A one-dimensional cluster A₂B₂ with contact forces

The real line holds two bosons A of mass 1 and two bosons B of mass 1. H = Σpᵢ²/2mᵢ + Σgᵢⱼδ(xᵢ − xⱼ) over six pairs (ħ = 1), where g(AA) = 2, g(AB) = −2 and g(BB) = −1. Is A₂B₂ stable, and where is the bottom E of its spectrum?

Decimal bounds, including those on the margin of stability, are rounded outwards (lower ones down, upper ones up). Percentages come from the printed bounds.

A pair of reduced mass μ has the cusp exp(−κ|x|), with κ = −μg: κ(AA) = −2 × 1/2 = −1, κ(AB) = 2 × 1/2 = 1 and κ(BB) = 1 × 1/2 = 1/2. So AB is bound at −½ × 1 × 2 = −1 and B₂ is bound at −½ × 1/2 × 1 = −1/4.

Hall–Post: the internal kinetic energy is the sum of the pairs' relative ones with weights (mᵢ + mⱼ)/4, and each weight divides that pair's energy. Dropping the AA repulsion leaves E ≥ −4 × 1/(1/2) − (1/4)/(1/2) = −17/2 = −8.5000.

Barta: E is at least the least Hψ/ψ of any positive ψ. The product ψ of the six cusps cancels every δ, and decays in each gap at the rate a = Σκ of the pairs spanning it. With vᵢ = −∂ᵢ ln ψ/mᵢ, the four orderings up to reflection have
ordering | a | v | Hψ/ψ = −Σ½mv² | probability
AABB | 1, 4, 5/2 | −1, −3, 3/2, 5/2 | −1/2 − 9/2 − 9/8 − 25/8 = −37/4 | 15/113
ABAB | 1, 3/2, 5/2 | −1, −1/2, −1, 5/2 | −1/2 − 1/8 − 1/2 − 25/8 = −17/4 | 40/113
ABBA | 1, 3/2, 1 | −1, −1/2, 1/2, 1 | −1/2 − 1/8 − 1/8 − 1/2 = −5/4 | 50/113
BAAB | 5/2, 3/2, 5/2 | −5/2, 1, −1, 5/2 | −25/8 − 1/2 − 1/2 − 25/8 = −29/4 | 8/113
The least value, in AABB, proves E ≥ −37/4 = −9.2500. The probabilities go as 1/Πa, halved for ABBA and BAAB with no separate mirror image, and averaging gives E ≤ −1717/452 ≤ −3.7986.

The v need not be a gradient. Squaring ∂ᵢ + mᵢvᵢ proves E ≥ −max Σ½mv² whenever the separation speeds of two neighbours, before and after their exchange, add up to at least −2g: −4 for AA, 4 for AB and 2 for BB. The optimum rounds to this, with v reversed and negated in mirror images.
ordering | v | Σ½mv²
AABB | −0.34, −2.34, 0.84, 1.84 | 4.8412
ABAB | −1.78, −0.74, 0.08, 2.44 | 4.838
ABBA | −2.14, −0.5, 0.5, 2.14 | 4.8296
BAAB | −1.96, 1, −1, 1.96 | 4.8416
In ABAB, for instance, AB has 1.04 + 2.96 = 4 with BAAB, BA has 0.82 + 3.18 = 4 with AABB and AB has 2.36 + 1.64 = 4 with ABBA. Hence E ≥ −4.8416.

For an upper bound, let the rate in a gap depend freely on the two groups that it separates: a = 1.5 for A–AB₂, 2.3 for B–A₂B, 3.6 for A₂–B₂ and 2 for AB–AB.
ordering | probability | v | Σ½mv² | contacts Σga
AABB | 0.2098 | −1.5, −2.1, 1.3, 2.3 | 6.820 | 3 − 7.2 − 2.3 = −6.5
ABAB | 0.3776 | −1.5, −0.5, −0.3, 2.3 | 3.940 | −3 − 4 − 4.6 = −11.6
ABBA | 0.2895 | −1.5, −0.5, 0.5, 1.5 | 2.500 | −3 − 2 − 3 = −8
BAAB | 0.1231 | −2.3, 0.3, −0.3, 2.3 | 5.380 | −4.6 + 4 − 4.6 = −5.2
The unrounded entries give E ≤ −4.3953, and sums of 3, 8 and 24 such functions, with identical particles told apart and then symmetrized, give −4.4933, −4.5253 and −4.5332 (1.2 s).

Against E ≤ −4.5332, relative gaps are 88% for Hall–Post, 104% for Barta and 6.7% for the unrounded v, whose bound is −4.8380 (10 ms). Dropping the AA repulsion lowers that to −6.005. Uncertified, the optimum's multipliers (and the trial state) give probability 0.337 (0.386) to ABAB, 0.317 (0.247) to AABB and 0.192 (0.245) to ABBA, the trial state's three likeliest orderings, while ⟨δ⟩ is 0.25 (0.50) for AA, 1.14 (1.12) for AB and 1.09 (1.09) for BB.

The same bound on the fragments gives thresholds of at least −2.8728 for A + AB₂, −2 for AB + AB, at least −1.7778 for B + A₂B and −1/4 for A₂ + B₂. So A₂B₂ is stable, by at least 1.6604, or about 37% of |E|.